The third gap of the optical superlattice cos 2x − 2 cos 4x − 3 cos 6x

An atom on the infinite line has H = −d²/dx² + V with V = cos 2x − 2 cos 4x − 3 cos 6x, of period π, in recoil units. Bound the gap between bands 3 and 4.

Bounds are rounded outwards (lower ones down, upper ones up). Percentages, and bounds on the gap for this V, come from the printed numbers.

V is even, so by Floquet theory gap n lies between the levels aₙ and bₙ that grow out of cos nx and sin nx. Here they are a₃ and b₃, of antiperiod π. Subdividing the period proves V ≥ v = −4.01, against −6 from the amplitudes alone.

a₃ is the second level among cos x, cos 3x, cos 5x, …, where
V cos x = 0.5 cos x − 0.5 cos 3x − 2.5 cos 5x − 1.5 cos 7x
V cos 3x = −0.5 cos x − 1.5 cos 3x + 0.5 cos 5x − cos 7x − 1.5 cos 9x
V cos 5x = −2.5 cos x + 0.5 cos 3x + 0.5 cos 7x − cos 9x − 1.5 cos 11x
Twice the mean of f(H − E)g, for f and g up to cos 5x, is the matrix

  [1.5 − E, −0.5, −2.5]
  [−0.5, 7.5 − E, 0.5]
  [−2.5, 0.5, 25 − E]

At E = 7.52 its pivots in Gaussian elimination (exact in sign) are −6.02, 0.0215 and −4.74. As two are negative, min–max gives a₃ < 7.52. On the omitted waves H − E ≥ q² + v − E, where q ≥ 7 is the wave number. So the Schur complement is at least the matrix minus Σ uuᵀ/(q² + v − E), with u each wave's column of couplings. For the lower bound take E = 7.46:

omitted | u | denominator
cos 7x | (−1.5, −1, 0.5) | 49 − 4.01 − 7.46 = 37.53
cos 9x | (0, −1.5, −1) | 81 − 4.01 − 7.46 = 69.53
cos 11x | (0, 0, −1.5) | 121 − 4.01 − 7.46 = 109.53

The entries that change are
(1, 1): −5.96 − 2.25/37.53 ≈ −6.019952
(1, 2): −0.5 − 1.5/37.53 ≈ −0.539968
(1, 3): −2.5 + 0.75/37.53 ≈ −2.480016
(2, 2): 0.04 − 1/37.53 − 2.25/69.53 ≈ −0.019005
(2, 3): 0.5 + 0.5/37.53 − 1.5/69.53 ≈ 0.491749
(3, 3): 17.54 − 0.25/37.53 − 1/69.53 − 2.25/109.53 ≈ 17.498414

The pivots become −6.02, 0.0294 and 1.19. As only one is negative, a₃ ≥ 7.46.

b₃ is the second level among sin x, sin 3x, sin 5x, …, where
V sin x = −0.5 sin x + 1.5 sin 3x + 0.5 sin 5x − 1.5 sin 7x
V sin 3x = 1.5 sin x + 1.5 sin 3x + 0.5 sin 5x − sin 7x − 1.5 sin 9x
V sin 5x = 0.5 sin x + 0.5 sin 3x + 0.5 sin 7x − sin 9x − 1.5 sin 11x
Up to sin 5x the matrix is

  [0.5 − E, 1.5, 0.5]
  [1.5, 10.5 − E, 0.5]
  [0.5, 0.5, 25 − E]

At E = 10.7 its pivots are −10.2, 0.0206 and −1.65. As two are negative, b₃ < 10.7. For the lower bound take E = 10.62:

omitted | u | denominator
sin 7x | (−1.5, −1, 0.5) | 49 − 4.01 − 10.62 = 34.37
sin 9x | (0, −1.5, −1) | 81 − 4.01 − 10.62 = 66.37
sin 11x | (0, 0, −1.5) | 121 − 4.01 − 10.62 = 106.37

The entries that change are
(1, 1): −10.12 − 2.25/34.37 ≈ −10.1855
(1, 2): 1.5 − 1.5/34.37 ≈ 1.4564
(1, 3): 0.5 + 0.75/34.37 ≈ 0.5218
(2, 2): −0.12 − 1/34.37 − 2.25/66.37 ≈ −0.1830
(2, 3): 0.5 + 0.5/34.37 − 1.5/66.37 ≈ 0.4919
(3, 3): 14.38 − 0.25/34.37 − 1/66.37 − 2.25/106.37 ≈ 14.3365

The pivots become −10.2, 0.0252 and 1.65. As only one is negative, b₃ ≥ 10.62.

So 3.1 ≤ b₃ − a₃ ≤ 3.24. With other numbers of waves in each sector:

waves | a₃ | b₃ | uncertainty/gap | time
2 | [7.453, 7.542] | [10.61, 10.73] | 6.6% | 5 ms
3 | [7.461, 7.515] | [10.622, 10.698] | 4.1% | 4 ms
4 | [7.464, 7.495] | [10.628, 10.659] | 2.0% | 2 ms
5 | [7.466060, 7.466101] | [10.629754, 10.629801] | 0.0028% | 2 ms
6 | [7.466060, 7.466083] | [10.629754, 10.629789] | 0.0018% | 2 ms
7 | [7.4660613, 7.4660654] | [10.6297553, 10.6297596] | 0.00027% | 3 ms

The gap therefore lies in [3.1636899, 3.1636983].

Perturbatively, a₃ − b₃ is about twice the amplitude for scattering from wave number −3 to 3. Keeping only forward steps:
−3 → −1 → 1 → 3: 0.5×0.5×0.5/(8×8) ≈ 0.00195
−3 → −1 → 3: 0.5×(−1)/8 ≈ −0.0625
−3 → 1 → 3: (−1)×0.5/8 ≈ −0.0625
−3 → 3: −1.5
Twice their sum is about −3.25, which is 1.03 times the true value.

Changing one amplitude:

amplitude of cos 6x | a₃ − b₃
3 | [2.68, 2.69]
0 | [−0.238, −0.237]
−1.5 | [−1.71, −1.70]
−3 | [−3.17, −3.16]
−6 | [−6.10, −6.09]
−9 | [−9.01, −9.00]

The change of sign proves that gap 3 closes for some amplitude between 0 and 3.